Moment hierarchy for the mixed-spin (1/2, 1) Heisenberg model on the pendant-spin NiAs net, J = (0.4, −1, 1)

Spins 1/2 (A and C sites) and 1 (B and D sites) sit on the infinite NiAs net with one extra site hanging from every site. Its 3D cell has eight sites (A1, A2, B1, B2, C1, C2, D1, D2), and B1(−1,0,0) is B1 shifted by (−1,0,0) cells. Each cell's 16 bonds form three symmetry classes:
class 1, J₁ = 0.4: A1–B1, A1–B1(−1,0,0), A1–B1(0,1,0), A1–B2, A1–B2(1,0,0), A1–B2(0,−1,0), A2–B1, A2–B1(−1,0,0), A2–B1(0,1,0), A2–B2(0,0,1), A2–B2(1,0,1), A2–B2(0,−1,1) (making a connected net)
class 2, J₂ = −1: A1–C2, A2–C1 (to the pendant sites, making dimers)
class 3, J₃ = 1: B1–D2, B2–D1 (to the pendant sites, making dimers)
H = Σ J Sᵢ·Sⱼ counts each bond once, with ħ = 1. Bound the ground-state energy per site, e.

Bounds and proved ranges are rounded outwards (lower ends down, upper ends up). Gaps and percentages come from the printed numbers.

Let c₁, c₂, c₃ be the means of ⟨S·S⟩ over each class. Then e = 0.6 c₁ − 0.25 c₂ + 0.25 c₃. Squares give a first bound. Their four-spin terms cancel by S×S = iS, and an unbonded pair is given its extreme S·S.
Let S be B1's spin, and L₁ the sum over A1, A1(1,0,0), A1(0,−1,0), A2, A2(1,0,0), A2(0,−1,0) and L₃ the spin of D2. For U = −2.77 S − 0.35 L₁ − L₃ + iS×(0.35 L₁ + L₃) and V = 2.77 + S·(0.35 L₁ + L₃),
  0 ≤ U†·U + V² = 23.0187 + 5.4495 S·L₁ + 13.62 S·L₃ + 0.3675 L₁² + 2.1 L₁·L₃ + 3L₃².
On average S·L₁ = 6c₁, S·L₃ = c₃, L₁² ≤ 12, L₁·L₃ ≤ 3 and L₃² = 2, so 32.697 c₁ + 13.62 c₃ ≥ −39.7287.
Multiplying by 0.01835 gives e ≥ −0.72903 + R, with the remainder R = 0.00002 c₁ − 0.25 c₂ + 0.00008 c₃ (rounded away from zero). Since c₁ ≥ −1, c₂ ≤ 1/4 and c₃ ≥ −2, R ≥ −0.06268. So e ≥ −0.7918.

Any state bounds e from above. These repeat a unit along the given cell vectors, perhaps with commuting or disjoint gates on top, so that interval arithmetic can evaluate them on the infinite lattice.
optimized unit | repeated by | e ≤
eight unentangled spins | (1,0,0) (0,1,0) (0,0,1) | −0.6125 + 10⁻⁶
eight spins with 16 commuting gates exp(−iθSᶻSᶻ), one a bond, in local axes | (1,0,0) (0,1,0) (0,0,1) | −0.7317
two 12-site clusters | (1,3,0) (1,0,0) (0,0,1) | −0.7333
two 12-site clusters joined by one 4-site and three 3-site gates | (1,3,0) (1,0,0) (0,0,1) | −0.7398

The matrix ⟨P†Q⟩ over any list of operators is positive semidefinite in every state. A ground state averaged over symmetries keeps its energy, so entries can be equated under translations and 24 point operations, and many vanish or coincide by spin symmetries and time reversal. Optimizing over the remaining entries, or moments, is a semidefinite program, whose dual certificate is verified in interval arithmetic. Lists are centred on A1, B1, C1 and D1, with 1 included, and reach is the sum of an operator's sites' distances from the centre, in bonds. For example, with A1, B1, C2 as sites 0 to 2, the matrix's real part, summed over components, includes
P \ Q | S₀ | S₁ | S₂ | iS₀×S₁ | iS₀×S₂
S₀ | 3/4 | c₁ | c₂ | −c₁ | −c₂
S₁ | c₁ | 2 | ⟨S₁·S₂⟩ | c₁ | 0
S₂ | c₂ | ⟨S₁·S₂⟩ | 3/4 | 0 | c₂
iS₀×S₁ | −c₁ | c₁ | 0 | 1 − (1/2)c₁ | (1/2)⟨S₁·S₂⟩
iS₀×S₂ | −c₂ | 0 | c₂ | (1/2)⟨S₁·S₂⟩ | 3/8 − (1/2)c₂

rung | operators added (how many at each centre) | moments | e ≥ | relative gap to −0.7398 | uncertified c₁, c₂, c₃ | seconds
1 | Sᵢ to reach 1 (8+8+2+2) | 11 | −1.4224 | 92% | −1.22, 0.75, −2.00 | <0.1
2 | Sᵢ to reach 2 (34+32+8+8) | 56 | −1.4224 | 92% | −1.22, 0.75, −2.00 | <0.1
3 | Sᵢ·Sⱼ on bonds to reach 3 (43+43+7+7) | 144 | −1.0126 | 37% | −0.75, 0.25, −2.00 | 0.1
4 | Sᵢ×Sⱼ on bonds to reach 3 (43+43+7+7) | 308 | −0.7906 | 6.9% | −0.50, 0.24, −1.71 | 0.2
5 | rank-2 SᵢSⱼ on bonds to reach 3 (43+43+7+7) | 308 | −0.7906 | 6.9% | −0.50, 0.24, −1.71 | 0.3
6 | products of spins two steps apart to reach 2 (141+135+18+18) | 1144 | −0.7640 | 3.3% | −0.48, 0.24, −1.66 | 2
7 | three-spin products to reach 2 (84+84+0+0) | 1173 | −0.7608 | 2.8% | −0.48, 0.24, −1.65 | 2
8 | Sᵢ to reach 3 (96+92+34+32); three-spin products to reach 4 (276+276+24+24) | 4042 | −0.7578 | 2.4% | −0.48, 0.24, −1.65 | 56
Rank 2 is the symmetric traceless part of the tensor product, and pairs two steps apart get all three products. Three-spin products live on connected triples, as Sᵢ(Sⱼ·Sₖ) and Sᵢ·(Sⱼ×Sₖ). The levels of a two-arm star require c₁ + c₃ ≥ −2.5, but rungs 1, 2 and 3 have −3.22, −3.22 and −2.75. Rung 4 has −2.21.

Starting from rung 7's −0.7608, each group of operators is either dropped or extended by one shell, and the extensions' gains were used to choose rung 8:
operators | e ≥ if dropped | next reach (how many) | moments | e ≥ if extended
Sᵢ | −0.7721 | 3 (96+92+34+32) | 1644 | −0.7596
Sᵢ·Sⱼ on bonds | −0.7621 | 5 (153+139+43+43) | 1909 | −0.7605
Sᵢ×Sⱼ on bonds | −0.7854 | 5 (153+139+43+43) | 2629 | −0.7589
rank-2 SᵢSⱼ on bonds | −0.7608 | not run | – | –
products of spins two steps apart | −0.7687 | not run | – | –
three-spin products | −0.7640 | 3 (228+228+24+24) | 1716 | −0.7583
Dropping Sᵢ×Sⱼ on bonds costs most, 0.0246 or 117% of that rung's gap. Of the extensions that were run, that of three-spin products gains most, 0.0025 or 12% of that rung's gap. Adding Sᵢ·Sⱼ on bonds gained 0.4098 at first, but only 0.0013 of that is lost by dropping them now.

Rung 8 raises the −0.7918 worked out above to −0.7578, with a separate certificate that isn't printed. So −0.7578 ≤ e ≤ −0.7398, which is 0.1273 to 0.1453 below the unentangled state's −0.6125. Quantum Monte Carlo on 1152 sites at temperature 1/20 gives an uncertified −0.7518 ± 0.0002, 33% of the way from the lower bound to the upper. Minimizing and maximizing a mean under rung 7 and e ≤ −0.7398 bounds it too.
symmetry-averaged mean | rung 8, uncertified | best trial state | proved range
c₁ | −0.475 | −0.438 | −0.547 to −0.370
c₂ | 0.238 | 0.243 | ≥ 0.148
c₃ | −1.652 | −1.664 | −1.827 to −1.408
S·S on A1–A2 (2 steps) | 0.239 | not run | ≥ 0.113
S·S on A1–A1(1,0,0) (2 steps) | 0.234 | not run | ≥ 0.144
S·S on A1–C1 (3 steps) | 0.243 | not run | ≥ −0.047
S·S on A1–B1(1,1,0) (3 steps) | −0.381 | not run | not run
S·S on A1–D1(1,1,0) (4 steps) | 0.399 | not run | not run

At other values of J₃, rung 7 and a state with commuting gates, its repeating unit and angles chosen afresh for each row, give these bounds, beside the rung's uncertified means:
J₃ | e ≥ | e ≤ | relative gap | c₁ | c₂ | c₃ | S·S on A1–A2
0.25 | −0.4775 | −0.4640 | 2.9% | −0.56 | 0.24 | −1.31 | 0.24
0.5 | −0.5645 | −0.5478 | 3.0% | −0.54 | 0.24 | −1.47 | 0.24
0.75 | −0.6599 | −0.6380 | 3.4% | −0.51 | 0.24 | −1.58 | 0.24
1.25 | −0.8657 | −0.8273 | 4.6% | −0.45 | 0.24 | −1.71 | 0.24
1.5 | −0.9738 | −0.9242 | 5.4% | −0.43 | 0.24 | −1.75 | 0.24
2 | −1.1968 | −1.1202 | 6.8% | −0.38 | 0.24 | −1.81 | 0.25